Testing the harmonic approximation for a sech-type well on the line

(a) A particle on the line has H = −d²/dx² + V with V = 2 sech²x − 4 sech⁴x (ħ²/2m = 1). E₀ is its lowest energy. Let C be the estimate of E₀ from the harmonic approximation at the minimum of V. Prove or refute the claim E₀ ≥ C.
(b) As in (a), with V = 2 sech²x − 8 sech⁴x.
(c) As in (a), with V = 2 sech²x − 60 sech⁴x.

Bounds are rounded outwards (lower ones down, upper ones up), and in the proof C is rounded towards E₀. Gaps and percentages come from the rounded numbers as printed.

(a) The ground state has no node, so work among even states. Put y = sech²x ∈ (0, 1], so that y′ = −2y tanh x, tanh²x = 1 − y and V = 2y − 4y².

V is least at x = 0, where V ≈ −2 + 6x², a 1-dimensional oscillator. So C = −2 + √6 > 0.449.

The state ψ = (sech x)^a has ⟨yⁿ⁺¹⟩/⟨yⁿ⟩ = 2(a + n)/(2a + 2n + 1), and kinetic energy a²/(2a + 1). So ⟨H⟩ = a²/(2a + 1) + 4a/(2a + 1) − 16a(a + 1)/((2a + 1)(2a + 3)), which has a minimum near a = 1.08, and a = 1 gives E₀ ≤ 1/3 + 4/3 − 32/15 = −7/15 < −0.466. That is less than C, so the claim is false.

A valid lower bound. For real W(x), integrating ‖ψ′ + Wψ‖² by parts gives H = A†A + U, with A = d/dx + W and U = V + W′ − W². As A†A ≥ 0, E₀ ≥ inf U, and a number lies under U if the difference can be written with no negative term. With W = (a + by) tanh x, U = −a² + (a² − 2ab + a − 2b + 2)y + (2ab − b² + 3b − 4)y² + b²y³, and inf U is largest near a = 0.709 and b = 0.809. For W = (7/10 + 33y/40) tanh x,
  W′ = 99y²/40 − 19y/20 and W² = 49/100 + 133y/200 − 759y²/1600 − 1089y³/1600
  U = −49/100 + 77y/200 − 1681y²/1600 + 1089y³/1600
  U + 318/625 = (y − 4/5)²(113/4000 + 1089y/1600) + (81/8000)(y − 4/15)² ≥ 0
so E₀ ≥ −318/625 > −0.509.

So −0.509 ≤ E₀ ≤ −0.466, a gap of 8.9% of the binding energy. Numerically (uncertified) E₀ ≈ −0.4831. On the same scale the lower bound misses it by 5.4%, and the upper by 3.5%. C ≈ 0.4495 lies above the numerical E₀ by 193% of that scale.

(b) Put y = sech²x ∈ (0, 1], so that y′ = −2y tanh x, tanh²x = 1 − y and V = 2y − 8y².

V is least at x = 0, where V ≈ −6 + 14x², a 1-dimensional oscillator. So C = −6 + √14 > −2.259.

The state ψ = (sech x)^a has ⟨yⁿ⁺¹⟩/⟨yⁿ⟩ = 2(a + n)/(2a + 2n + 1), and kinetic energy a²/(2a + 1). So ⟨H⟩ = a²/(2a + 1) + 4a/(2a + 1) − 32a(a + 1)/((2a + 1)(2a + 3)), which has a minimum near a = 2.50, and a = 5/2 gives E₀ ≤ 25/24 + 5/3 − 35/6 = −25/8 = −3.125. That is less than C, so the claim is false.

A valid lower bound. With W = (a + by) tanh x, U = −a² + (a² − 2ab + a − 2b + 2)y + (2ab − b² + 3b − 8)y² + b²y³, and inf U is largest near a = 1.78 and b = 1.08. For W = (71/40 + 11y/10) tanh x,
  W′ = 33y²/10 − 17y/40 and W² = 5041/1600 + 1207y/1600 − 539y²/200 − 121y³/100
  U = −5041/1600 + 1313y/1600 − 401y²/200 + 121y³/100
  U + 79/25 = (y − 5/6)²(7/600 + 121y/100) + (11/8640 − y/4800) ≥ 0
so E₀ ≥ −79/25 = −3.16.

So −3.160 ≤ E₀ ≤ −3.125, a gap of 1.2% of the zero-point energy (2.87). Numerically (uncertified) E₀ ≈ −3.1340. On the same scale the lower bound misses it by 0.91%, and the upper by 0.31%. C ≈ −2.2583 lies above the numerical E₀ by 31% of that scale.

(c) Put y = sech²x ∈ (0, 1], so that y′ = −2y tanh x, tanh²x = 1 − y and V = 2y − 60y².

V is least at x = 0, where V ≈ −58 + 118x², a 1-dimensional oscillator. So C = −58 + √118 > −47.138.

The state ψ = (sech x)^a has ⟨yⁿ⁺¹⟩/⟨yⁿ⟩ = 2(a + n)/(2a + 2n + 1), and kinetic energy a²/(2a + 1). So ⟨H⟩ = a²/(2a + 1) + 4a/(2a + 1) − 240a(a + 1)/((2a + 1)(2a + 3)), which has a minimum near a = 9.64, and a = 10 gives E₀ ≤ 100/21 + 40/21 − 8800/161 = −23180/483 < −47.991. That is less than C, so the claim is false.

A valid lower bound. With W = ay tanh x, U = (2 − 2a)y + (−a² + 3a − 60)y² + a²y³, and inf U is largest near a = 9.66. For W = 10y tanh x,
  W′ = 30y² − 20y and W² = 100y² − 100y³
  U = −18y − 130y² + 100y³
  U + 293/6 = 293/6 − 18y − 130y² + 100y³ = 100y(y − 11/12)² + (160/3)(y − 19/20)² + (7/10 − 25y/36) ≥ 0
so E₀ ≥ −293/6 > −48.834.

So −48.834 ≤ E₀ ≤ −47.991, a gap of 8.4% of the zero-point energy (10.0). Numerically (uncertified) E₀ ≈ −48.0012. On the same scale the lower bound misses it by 8.3%, and the upper by 0.10%. C ≈ −47.1372 lies above the numerical E₀ by 8.6% of that scale.